A one-dimensional cluster A₂BC with contact forces

The real line holds two bosons A of mass 1, one particle B of mass 2 and one particle C of mass 2. H = Σpᵢ²/2mᵢ + Σgᵢⱼδ(xᵢ − xⱼ) over six pairs (ħ = 1), where g(AA) = −1, g(AB) = −1, g(AC) = −3 and g(BC) = 1. Is A₂BC stable, and where is the bottom E of its spectrum?

Decimal bounds, including those on the margin of stability, are rounded outwards (lower ones down, upper ones up). Percentages come from the printed bounds.

A pair of reduced mass μ has the cusp exp(−κ|x|), with κ = −μg: κ(AA) = 1 × 1/2 = 1/2, κ(AB) = 1 × 2/3 = 2/3, κ(AC) = 3 × 2/3 = 2 and κ(BC) = −1 × 1 = −1. So A₂ is bound at −½ × 1/2 × 1 = −1/4, AB is bound at −½ × 2/3 × 1 = −1/3 and AC is bound at −½ × 2 × 3 = −3.

Hall–Post: the internal kinetic energy is the sum of the pairs' relative ones with weights (mᵢ + mⱼ)/6, and each weight divides that pair's energy. Dropping the BC repulsion leaves E ≥ −(1/4)/(1/3) − 2 × (1/3)/(1/2) − 2 × 3/(1/2) = −169/12 ≥ −14.0834.

Barta: E is at least the least Hψ/ψ of any positive ψ. The product ψ of the six cusps cancels every δ, and decays in each gap at the rate a = Σκ of the pairs spanning it. With vᵢ = −∂ᵢ ln ψ/mᵢ, the six orderings up to reflection have
ordering | a | v | Hψ/ψ = −Σ½mv² | probability, rounded to sum to 1
AABC | 19/6, 16/3, 3 | −19/6, −13/6, 7/6, 3/2 | −361/72 − 169/72 − 49/36 − 9/4 = −395/36 | 0.0166
AACB | 19/6, 16/3, 1/3 | −19/6, −13/6, 5/2, 1/6 | −361/72 − 169/72 − 25/4 − 1/36 = −491/36 | 0.1492
ABAC | 19/6, 13/6, 3 | −19/6, 1/2, −5/6, 3/2 | −361/72 − 1/4 − 25/72 − 9/4 = −283/36 | 0.0408
ABCA | 19/6, 13/6, 19/6 | −19/6, 1/2, −1/2, 19/6 | −361/72 − 1/4 − 1/4 − 361/72 = −379/36 | 0.0386
ACAB | 19/6, 13/6, 1/3 | −19/6, 1/2, 11/6, 1/6 | −361/72 − 1/4 − 121/72 − 1/36 = −251/36 | 0.3672
BAAC | 1/3, 13/6, 3 | −1/6, −11/6, −5/6, 3/2 | −1/36 − 121/72 − 25/72 − 9/4 = −155/36 | 0.3876
The least value, in AACB, proves E ≥ −491/36 ≥ −13.6389. The probabilities go as 1/Πa, and averaging with their unrounded values gives E ≤ −7.1731.

The v need not be a gradient. Squaring ∂ᵢ + mᵢvᵢ proves E ≥ −max Σ½mv² whenever the separation speeds of two neighbours, before and after their exchange, add up to at least −2g: 2 for AA, 2 for AB, 6 for AC and −2 for BC. The optimum rounds to this, with v reversed and negated in mirror images.
ordering | v | Σ½mv²
AABC | −2.79, −1.79, 1.34, 0.94 | 8.1733
AACB | −2.61, −1.61, 1.85, 0.25 | 8.1871
ABAC | −2.91, 0.12, −1.01, 1.85 | 8.181
ABCA | −2.85, 0.54, −0.46, 2.68 | 8.15565
ACAB | −3.16, −0.34, 2.2, 0.81 | 8.1845
BAAC | −0.87, −1.9, −0.9, 2.28 | 8.1653
In ACAB, for instance, AC has 2.82 + 3.18 = 6 with CAAB, CA has 2.54 + 3.46 = 6 with AACB and AB has −1.39 + 3.39 = 2 with ACBA. Hence E ≥ −8.1871.

For an upper bound, let the rate in a gap depend freely on the two groups that it separates: a = 3 for A–ABC, 1 for B–A₂C, 3.9 for C–A₂B, 4.8 for A₂–BC and 3 for AB–AC.
ordering | probability, rounded to sum to 1 | v | Σ½mv² | contacts Σga
AABC | 0.0510 | −3, −1.8, 0.45, 1.95 | 10.13 | −3 − 4.8 + 3.9 = −3.9
AACB | 0.1988 | −3, −1.8, 1.9, 0.5 | 9.980 | −3 − 14.4 + 1 = −16.4
ABAC | 0.0816 | −3, 0, −0.9, 1.95 | 8.708 | −3 − 3 − 11.7 = −17.7
ABCA | 0.1060 | −3, 0, 0, 3 | 9.000 | −3 + 3 − 9 = −9
ACAB | 0.3180 | −3, 0, 2, 0.5 | 6.750 | −9 − 9 − 1 = −19
BAAC | 0.2446 | −0.5, −2, −0.9, 1.95 | 6.458 | −1 − 3 − 11.7 = −15.7
The unrounded entries give E ≤ −7.8493, and sums of 3, 8 and 24 such functions, with identical particles told apart and then symmetrized, give −7.9085, −7.9531 and −7.9599 (1.1 s).

Against E ≤ −7.9599, relative gaps are 77% for Hall–Post, 71% for Barta and 2.7% for the unrounded v, whose bound is −8.1763 (10 ms). Dropping the BC repulsion lowers that to −8.977. Uncertified, the optimum's multipliers (and the trial state) give probability 0.261 (0.303) to ACAB, 0.181 (0.216) to BAAC and 0.238 (0.211) to AACB, the trial state's three likeliest orderings, while ⟨δ⟩ is 1.46 (1.47) for AA, 1.03 (0.90) for AB, 2.22 (2.22) for AC and 0.50 (0.67) for BC.

The same bound on the fragments gives thresholds of at least −7.3960 for B + A₂C, −10/3 for AB + AC, at least −3.2098 for A + ABC, at least −1.2223 for C + A₂B and −1/4 for A₂ + BC. So A₂BC is stable, by at least 0.5639, or about 7.1% of |E|.